Classical spins with Dzyaloshinskii–Moriya and pseudo-dipolar terms on the pyrochlore lattice, with J₁, D₁, P₂ and J₃

The infinite pyrochlore lattice has sites (0,0,0), (1,1,0), (1,0,1), (0,1,1), repeated with periods (2,2,0), (2,0,2) and (0,2,2), with metric R² = x² + y² + z². Each site has a classical unit vector S in three dimensions, and each pair of class 1 has the energy J₁ S·S′ + D₁ n·(S×S′), each pair of class 2 has the energy P₂(n·S)(n·S′) and each pair of class 3 has the energy J₃ S·S′. For the separation (x, y, z) from S to S′, n is the shortest integer vector along it.

class | R² | example | pairs per site
1 | 2 | (0,0,0) to (1,1,0) | 3
2 | 6 | (0,0,0) to (2,−1,1) | 6
3 | 8 | (0,0,0) to (−2,2,0), no site at its midpoint | 3

Bound the ground-state energy per site, E₀, for (J₁, D₁, P₂, J₃) = (−5, 5, 1, 2), (6, −1, 2, 1), (2, −2, −1, −1) and (3, −4, 2, 2).

Decimal bounds are rounded outwards (lower ones down, upper ones up). Gaps come from the printed bounds.

The Luttinger–Tisza method relaxes |S| = 1 on every site to ⟨|S|²⟩ = 1 on average. The energy is then a quadratic form in Fourier modes, so E₀ ≥ min λ(k), where λ is the lowest eigenvalue of Λ = ½ Σ M e^(ik·r), summed over the separations r from one sublattice to another, with M the matrix of a bond S·MS′. Here k·r = ux + vy + wz, and the sublattices are those of (0,0,0), (0,1,1), (1,0,1) and (1,1,0). The entries of Λ are too long to list.

Symmetric points of the zone, with some exact eigenvalues, are:
k₁ = (0°, 0°, 0°): 3J₃ − J₁ − 10P₂ (×3), 2P₂ + 3J₃ − J₁ (×2), 8P₂ + 3J₃ − J₁, and six more
k₂ = (90°, 0°, 0°): J₁ − 2D₁ − 4P₂ − J₃, J₁ + 2D₁ − 4P₂ − J₃, −J₁ − J₃ (×2), and eight more
k₃ = (90°, 45°, 0°)
k₄ = (45°, 45°, 45°)

For (−5, 5, 1, 2), the largest singular value of M is √75 in class 1, 6 in class 2 and 2 in class 3, so term by term E₀ ≥ −3·√75 − 6·6 − 3·2 ≥ −67.99.
In floating point, λ = 1, −21, −22.2932, −22.7916 at the symmetric points. The least found is −23.0019, at k = (68.5°, 45°, 21.5°). A grid of N steps along each reciprocal period misses at most B(2π/N)²/8, where B sums bounds on Λ's second derivatives in those phases. With B = 123/2, the grids N = 8, 64 (refined only where needed, in interval arithmetic) each have the least λ = −23.0010, and so prove E₀ ≥ −27.8, −23.076, in 20 s. The eigenvector there would need |S|² = (0.0514, 1.2852, 1.3782, 1.2852) on the sublattices.
Noncoplanar spins, optimized in the 32-site cell with periods (4,4,0), (4,0,4), (0,4,4) (directions not listed), have energies per site, coupling by coupling, of (−9.50683, −0.21186, −10.37579, −1.96437) and E ≤ −22.0588. So −23.076 ≤ E₀ ≤ −22.0588. Relative to the size of the upper bound, the gaps were 208% (terms) and 4.6% (Luttinger–Tisza).

For (6, −1, 2, 1), the largest singular value of M is √38 in class 1, 12 in class 2 and 1 in class 3, so term by term E₀ ≥ −3·√38 − 6·12 − 3·1 ≥ −93.50.
Here λ = −23, −11.1644, −18.7679, −23.0767 at the symmetric points. The least found is −23.0772, at k = (38.5°, 38.5°, 38.5°). With B = 381/4, the grids N = 8, 64, 1024 have the least λ = −23.0767, −23.0772, −23.0772, and so prove E₀ ≥ −30.5, −23.20, −23.0777, in 50 s. The eigenvector there would need |S|² = (0.01, 1.33, 1.33, 1.33) on the sublattices.
Coplanar spins with periods (2,2,0), (2,0,2), (0,2,2), pointing along [−1,0,1] at (0,0,0); [−1,0,−1] at (1,1,0); [1,0,−1] at (1,0,1); [1,0,1] at (0,1,1), have energies (−6, 0, −20, 3) and E = −23. So −23.0777 ≤ E₀ ≤ −23. The gaps were 307% (terms) and 0.34% (Luttinger–Tisza).

For (2, −2, −1, −1), the largest singular value of M is √12 in class 1, 6 in class 2 and 1 in class 3, so term by term E₀ ≥ −3·√12 − 6·6 − 3·1 ≥ −49.40.
Here λ = −13, −9.8990, −9.7643, −9.3773 at the symmetric points. The least found is −13, at k₁. With B = 51, the grids N = 8, 64, 8192 each have the least λ = −13, and so prove E₀ ≥ −17.0, −13.062, −13.0001, in 5 s.
Noncoplanar spins with periods (2,2,0), (2,0,2), (0,2,2), pointing along [−1,−1,−1] at (0,0,0); [1,1,−1] at (1,1,0); [1,−1,1] at (1,0,1); [−1,1,1] at (0,1,1), have energies (−2, 0, −8, −3) and E = −13. So −13.0001 ≤ E₀ ≤ −13. The gaps were 280% (terms) and 0.00077% (Luttinger–Tisza, all from the grid and rounding).

For (3, −4, 2, 2), the largest singular value of M is √41 in class 1, 12 in class 2 and 2 in class 3, so term by term E₀ ≥ −3·√41 − 6·12 − 3·2 ≥ −97.21.
Here λ = −17, −16.6301, −23.0352, −22.1373 at the symmetric points. The least found is −24.6227, at k = (64.2°, 64.2°, 0°). With B = 405/4, the grids N = 8, 64, 8192 have the least λ = −24.3747, −24.6170, −24.62267, and so prove E₀ ≥ −32.2, −24.74, −24.6227, in 40 s. The eigenvector there would need |S|² = (1.14, 0.86, 0.86, 1.14) on the sublattices.
Noncoplanar spins, optimized in the 16-site cell with periods (4,0,0), (0,4,0), (2,2,4) (directions not listed), have energies (2.5445, −2.4751, −21.0921, −2) and E ≤ −23.0227. So −24.6227 ≤ E₀ ≤ −23.0227. The gaps were 322% (terms) and 6.9% (Luttinger–Tisza).